Borromean windows of AABC and its parts, in Yukawa wells

Particles move in the three-dimensional continuum at zero total momentum, with H = Σkᵢpᵢ² + gΣxᵢⱼ v(rᵢⱼ), p = −i∇ and v(r) = −exp(−r)/r. Here k = ħ²/2m is 1/10 for A, 1 for B and 1 for C, and x is 0.15 for AA, 1 for AB, 0.7 for AC and 0.91 for BC. Like particles are bosons. For AAB, AAC, ABC and AABC, numbered as written, bound the critical g above which H has negative spectrum. Which can be bound while none of their parts is?

Bounds are rounded outwards (lower ones down, upper ones up), which can only narrow a proved window. The table's ratios come from the printed bounds, and are also rounded outwards.

Counting nodes at zero energy shows that p² + gv first binds at g₀ ∈ [1.6798, 1.6799]. So a pair binds at g₀(kᵢ + kⱼ)/x, which is in [2.239, 2.240] for AA, [1.847, 1.848] for AB, [2.639, 2.640] for AC and [3.691, 3.693] for BC.
If the kinetic energy T is at least Σaᵢⱼpᵢⱼ², with each pᵢⱼ conjugate to rᵢⱼ, then H ≥ 0 for g ≤ g₀ min(a/x). The naive shares (kᵢ + kⱼ)/(number of bodies − 1) drop each pair's overall motion, and Hall and Post's (kᵢ + kⱼ)(mᵢ + mⱼ)/Σm do not. Better still, take a simplex with squared edges Dᵢⱼ, put (Dⱼₗ − Dᵢₗ)/2Dᵢⱼ of each spectator's pₗ into pᵢⱼ, match T whenever pᵢ = −pⱼ and the rest vanish, and tune D until a is nearly proportional to x. Shares and their equations are exact rationals, used unrounded, and decimals of a/x are rounded down. In the other direction, a trial state has negative energy above g = ⟨T⟩/⟨−Σxv⟩.

AAB. For AA and AB, the naive a/x = (2/3, 11/20) gives 0.923, and Hall and Post's (1.269, 0.5761) gives 0.967. Edges D₁₂ = 11 and D₁₃ = 21 give p₁₂ = (p₁ − p₂)/2 and p₁₃ = (p₁ − p₃)/2 + (5/21)p₂. Matching needs
a₁₂ + 0.1372 a₁₃ ≈ 0.2
(1/4) a₁₂ + 1.5448 a₁₃ ≈ 1.1
so T ≈ 0.1046 p₁₂² + 0.6951 (p₁₃² + p₂₃²). Now a/x ≥ (0.6975, 0.6951), and nothing binds up to 1.167. A Gaussian with ⟨r²⟩ ≈ (2.38, 4.33) has ⟨T⟩ ≤ 0.8211 and ⟨Σxv⟩ ≤ −0.4341, so its energy is negative from g = 1.892.

AAC. For AA and AC, the naive a/x = (2/3, 11/14) gives 1.119, and Hall and Post's (1.269, 0.8231) gives 1.382. Edges D₁₂ = 11 and D₁₃ = 26 give p₁₂ = (p₁ − p₂)/2 and p₁₃ = (p₁ − p₃)/2 + (15/52)p₂. Matching needs
a₁₂ + 0.0895 a₁₃ ≈ 0.2
(1/4) a₁₂ + 1.6217 a₁₃ ≈ 1.1
so T ≈ 0.1412 p₁₂² + 0.6565 (p₁₃² + p₂₃²). Now a/x ≥ (0.9416, 0.9379), and nothing binds up to 1.575. A Gaussian with ⟨r²⟩ ≈ (2.18, 4.61) has ⟨T⟩ ≤ 0.7880 and ⟨Σxv⟩ ≤ −0.3073, so its energy is negative from g = 2.565.

ABC. For AB, AC and BC, the naive a/x = (11/20, 11/14, 1.098) gives 0.923, and Hall and Post's (1.008, 1.440, 0.3663) gives only 0.615. Edges D₁₂ = 23, D₁₃ = 38 and D₂₃ = 51 give p₁₂ = (p₁ − p₂)/2 + (13/46)p₃, p₁₃ = (p₁ − p₃)/2 + (7/19)p₂ and p₂₃ = (p₂ − p₃)/2 + (5/34)p₁. Matching needs
a₁₂ + 0.0173 a₁₃ + 0.1246 a₂₃ ≈ 1.1
0.0473 a₁₂ + a₁₃ + 0.4187 a₂₃ ≈ 1.1
0.6125 a₁₂ + 0.7542 a₁₃ + a₂₃ ≈ 2
so T ≈ 0.9778 p₁₂² + 0.6827 p₁₃² + 0.8862 p₂₃². Now a/x ≥ (0.9777, 0.9753, 0.9738), and nothing binds up to 1.635. A Gaussian with ⟨r²⟩ ≈ (3.14, 4.50, 6.21) has ⟨T⟩ ≤ 1.365 and ⟨Σxv⟩ ≤ −0.5118, so its energy is negative from g = 2.668.

AABC. For AA, AB, AC and BC, the naive a/x = (4/9, 11/30, 11/21, 0.7326) gives 0.615, and Hall and Post's (40/33, 11/20, 11/14, 0.1998) gives only 0.335. Edges D₁₂ = 51, D₁₃ = 100, D₁₄ = 174 and D₃₄ = 226 give p₁₂ = (p₁ − p₂)/2, p₁₃ = (p₁ − p₃)/2 + (49/200)p₂ + (13/50)p₄, p₁₄ = (p₁ − p₄)/2 + (41/116)p₂ + (21/58)p₃ and p₃₄ = (p₃ − p₄)/2 + (37/226)(p₁ + p₂). Matching needs
a₁₂ + 0.1301 a₁₃ + 0.0430 a₁₄ ≈ 0.2
(1/4) a₁₂ + 1.5550 a₁₃ + 0.0191 a₁₄ + 0.1131 a₃₄ ≈ 1.1
(1/4) a₁₂ + 0.0578 a₁₃ + 1.7284 a₁₄ + 0.4405 a₃₄ ≈ 1.1
1.1552 a₁₃ + 1.4863 a₁₄ + a₃₄ ≈ 2
so T ≈ 0.09687 p₁₂² + 0.6437 (p₁₃² + p₂₃²) + 0.4518 (p₁₄² + p₂₄²) + 0.5848 p₃₄². Now a/x ≥ (0.6458, 0.6437, 0.6454, 0.6426), and nothing binds up to 1.079. A Gaussian with ⟨r²⟩ ≈ (1.85, 3.50, 5.25, 6.99) has ⟨T⟩ ≤ 1.525 and ⟨Σxv⟩ ≤ −0.8640, so its energy is negative from g = 1.766.

Sums of correlated Gaussians (their number and time in brackets) give upper bounds. A cluster also has negative spectrum once any part of it does, which gives the better upper bound 1.848 for ABC (from AB). The last column is the critical g relative to the g at which one of the cluster's pairs first binds, so it is at most 1.
cluster | critical g ≥ | ≤, small basis | ≤, large basis | ratio
AAB | 1.167 | 1.441 (8, 0.1 s) | 1.426 (32, 1.2 s) | [0.631, 0.773]
AAC | 1.575 | 1.945 (8, 0.2 s) | 1.918 (32, 1.1 s) | [0.703, 0.857]
ABC | 1.635 | 1.897 (8, 0.2 s) | 1.856 (32, 0.5 s) | [0.884, 1.000]
AABC | 1.079 | 1.420 (10, 0.2 s) | 1.391 (48, 6.0 s) | [0.583, 0.754]
AAB is bound with no bound part for 1.426 < g ≤ 1.847. AAC is bound with no bound part for 1.918 < g ≤ 2.239. For ABC no window below the pair's 1.847 is proved. AABC has negative spectrum before any pair does, but AAB is only excluded up to 1.167, so which of them binds first is undecided.